A spin glass with local fields on the square lattice, repeating every 20 sites

The infinite square lattice consists of the integer points (x, y), with metric R² = x² + y². Spins σ = ±1 have H = −Σ J σσ′ − Σ η σ, with bonds on the pairs at R² = 1. The couplings have periods (5,0) and (0,4). Counting x from 0 along each row, the rows y = 0 to 3 of a cell are abcde, fghij, klmno, pqrst. Two letters name a bond, which may cross into the next cell. Unless listed, J = 1 and η = 0.

Sample 1: J = −1 on in, jo, no; η = 1 on a, c; η = −2 on l, t; η = 2 on o.
Sample 2: J = −1 on bg, fg, fj, kl, lm, ns, st; η = −1 on d, g, r; η = 1 on h, i, o; η = −2 on e, j, t; η = 2 on c, l, n, q.
Sample 3: J = −1 on af, de, et, jo, no; η = −1 on f; η = −2 on n; η = 2 on b, g, k, m.
Sample 4: J = −1 on cd, di; η = −1 on g, k, n; η = 1 on m; η = −2 on e, j; η = 2 on h, p.

Bound each sample's ground-state energy per cell, E₀, over all configurations of the infinite lattice.

Per cell, E = −S + 2W, where S is the sum of the strengths |J| and |η|, and W is that sum over the broken (positive) terms. A loop with a negative product of J, or a path [a…b] with a negative product of J and its two end fields, must break one of these terms. If such loops and paths are weighted so that those through each term add to at most its strength, their total weight is at most W. Those tried here repeat no letter, paths have at most 6 terms, and loops must close in the infinite lattice.

Sample 1 has S = 48. Its shortest candidate has 3 terms ([ot]), and the best weights give W ≥ 1. Breaking ot in every cell would pay for it, but gives fjok no break. Allowing up to 4, 5 terms (8, 26 candidates) gives 4, 5.
The certificate puts weight 1 on [ot], fjok, hinm, [apt], [chgl]. So E₀ ≥ −48 + 2·5 = −38.
Setting σ = +1 only on o breaks in, ko, ot, a, c (a single letter is a field), so W = 5 and E₀ = −38. The shortest loops and paths proved 20% of W.

Sample 2 has S = 60. Its shortest candidates have 3 terms ([cd], [cr], [di], [gh], [gl], [ij], [jo], [ot], [qr]), and the best weights give W ≥ 5. Breaking ij, d, g, o, r in every cell would pay for these, but gives aejf no break. Allowing up to 4, 5 terms (43, 130 candidates) gives 12, 13.
The certificate puts weight 1 on [cd], [gl], [ij], bchg, dets, [eabq]; 1/2 on [cr], [ot], [qr], fjok, klqp, lmrq, mnsr, [hml], [jon], [not], [qpt], [crsn], [jfkl], [okpt]. So E₀ ≥ −60 + 2·13 = −34.
Setting σ = −1 only on e, g, j, l, t breaks ae, de, gh, ij, jo, lq, ns, ot, pt, d, l, r, so W = 13 and E₀ = −34. The shortest loops and paths proved 38% of W. A ground state can break terms with spare strength only at zero density, and here these are af, ap, di, ej, fg, hi, hm, in, mn, e, h, n.

Sample 3 has S = 51. Its shortest candidates have 3 terms ([fg], [fk], [mn]), and the best weights give W ≥ 2. Breaking mn, f in every cell would pay for these, but gives abgf no break. Allowing up to 4, 5 terms (10, 25 candidates) gives 6, 7.
The certificate puts weight 1 on [fg], [mn], aetp, deji, fjok, nots, [mhin]. So E₀ ≥ −51 + 2·7 = −37.
Setting σ = −1 only on e, f, i, j, n breaks ae, di, fg, fk, hi, mn, ns, so W = 7 and E₀ = −37. The shortest loops and paths proved 29% of W. Strength is spare on ab, af, bc, bg, bq, cd, ch, cr, ds, gh, gl, kl, kp, lm, lq, mr, pq, qr, rs, b, g, k.

Sample 4 has S = 52. Its shortest candidates have 3 terms ([gh], [kp], [mn]), and the best weights give W ≥ 3. Breaking gh, kp, mn in every cell would pay for these, but gives cdsr no break. Allowing up to 4 terms (13 candidates) gives 7.
The certificate puts weight 1 on [gh], cdsr, deji, [etp], [eap], [hin], [klm]. So E₀ ≥ −52 + 2·7 = −38.
Setting σ = +1 only on d breaks de, ds, h, m, p, so W = 7 and E₀ = −38. The shortest loops and paths proved 43% of W. Strength is spare on ab, af, bc, bg, bq, ch, fg, fj, fk, gl, hm, jo, ko, kp, lq, mn, mr, no, ns, ot, pq, qr, st, j.

All this took 0.3 s, with the cell's loops and paths already listed.